The head of the 1 ← 0 band of ²⁰⁰Hg¹⁹F

For the ²Σ⁺ state of ²⁰⁰Hg¹⁹F, with electron spin ignored, let ρ = r/(2.076 Å) > 0 be the scaled bond length and z = 1 − 1/ρ. At rotational quantum number J, in cm⁻¹,

H_J = 0.2254(−d²/dρ² + J(J + 1)/ρ²) + V, V = 189400z² − 413000z³ − 93000z⁴ − 393000z⁵ + 6800000z⁶.

The constant B = 0.2254 belongs to the reduced mass 17.35 u. V was fitted to B3LYP/def2-TZVPP energies from 1.85 to 2.53 Å (rms error 2 cm⁻¹ about its unrounded minimum) and made to keep a single well outside that range; the rounded numbers define H_J.

Its eigenvalues are E(v, J), v = 0, 1, …. The R branch has lines R(J) = E(1, J + 1) − E(0, J). Find a J at which they stop rising and turn back, and prove it. All claims are about this model, not about experiment.

Bounds, including derived ones, are rounded outwards (lower ones down, upper ones up). Widths come from the rounded bounds, not all of which are printed.

An uncertified grid solution has rotational constants B₀ = 0.224216 and B₁ = 0.221811. With m = J + 1 the lines are then near 404.53 + 0.446027m − 0.002405m², highest at J ≈ 91.7. The centrifugal term −4Dm³, with D = 0.2254²/189400 = 2.68×10⁻⁷, moves this to 86.6, and the grid's own lines peak at J = 83. A proof needs opposite signs for

R(83) − R(82) = E(1, 84) − E(1, 83) − E(0, 83) + E(0, 82),
R(84) − R(83) = E(1, 85) − E(1, 84) − E(0, 84) + E(0, 83).

Upper bounds alone decide neither. Sharp lower bounds up to v = 1 need a rough one on v = 2. Sturm's theorem gives V ≥ 96000(z + 0.005)² − 6 on z < 1. This Kratzer potential has the exact levels 96000·1.005²·(1 − g/n²) − 6, with g = 96000/0.2254 = 425909.494 and n = v + ½ + √(g + (J + ½)²). Hence E(2, 82) ≥ 2240.4 (n = 660.311329), E(2, 83) ≥ 2276.6 (n = 660.437493), E(2, 84) ≥ 2313.2 (n = 660.565152) and E(2, 85) ≥ 2350.2 (n = 660.694306).

At J = 84, the 2 functions ρ^(883 + k) exp(−870ρ), k = 0, 1, have Ritz values θ = 1792.52, 2179.98, rounded up. The residuals (H − θᵢ)φᵢ of the Ritz vectors have the Gram matrix

G ≈ [183.6, −60.06; −60.06, 699.8].

The distances to 2313.2 are d = 520.7, 133.2. Lehmann's lower bounds are the eigenvalues of the matrix form of Temple's formula,

θᵢδᵢⱼ − Gᵢⱼ/√(dᵢdⱼ) ≈ [1792.16, 0.23; 0.23, 2174.72],

namely E(0, 84) ≥ 1792.16 and E(1, 84) ≥ 2174.72.

The table's first two rows take their upper bounds from ρ^883 to ρ^884, times exp(−870ρ), and each later row adds one power at either end. Widths of enclosures are relative to 2B = 0.4508, the spacing of lines near the band's origin. Bounds that are not printed are kept to 7 decimals. Lehmann's times leave out optimizing the Kratzer potential and the exponents.

lower bounds | width of E(0, 84) | width of E(1, 84) | R(83) − R(82) | R(84) − R(83) | time
Kratzer | 12200% | 34200% | [−209, 210] | [−209, 210] | 200 ms
Lehmann, 2 functions | 80% | 1170% | [−6, 6] | [−6, 6] | 20 ms
Lehmann, 4 functions | 1.2% | 1140% | [−6, 6] | [−6, 6] | 20 ms
Lehmann, 6 functions | 0.18% | 4.9% | [−0.019, 0.027] | [−0.026, 0.021] | 50 ms
Lehmann, 8 functions | 0.00047% | 0.24% | [0.0026, 0.0048] | [−0.0036, −0.0011] | 30 ms
Lehmann, 10 functions | 2.2×10⁻⁵% | 0.018% | [0.00369, 0.00386] | [−0.00237, −0.00219] | 40 ms
Lehmann, 12 functions | 2.2×10⁻⁵% | 0.00018% | [0.0037752, 0.0037769] | [−0.0022802, −0.0022783] | 50 ms

Both signs are first decided with 8 functions. The last row gives

J | E(0, J) | E(1, J + 1) | R(J)
82 | [1718.7554225, 1718.7554226] | [2142.7660840, 2142.7660847] | [424.0106614, 424.0106622]
83 | [1755.3444631, 1755.3444632] | [2179.3589006, 2179.3589014] | [424.0144374, 424.0144383]
84 | [1792.3585885, 1792.3585886] | [2216.3707467, 2216.3707476] | [424.0121581, 424.0121591]

So the R branch of ²⁰⁰Hg¹⁹F turns back at J = 83, about 19.5 cm⁻¹ above the band's origin. The rigid estimate 91.7 is 9 lines too late, and the corrected one, 86.6, is 4 lines too late.

Gaps and ratios use the printed bounds unless stated. Intermediate decimals and uncertified values are each rounded from full precision.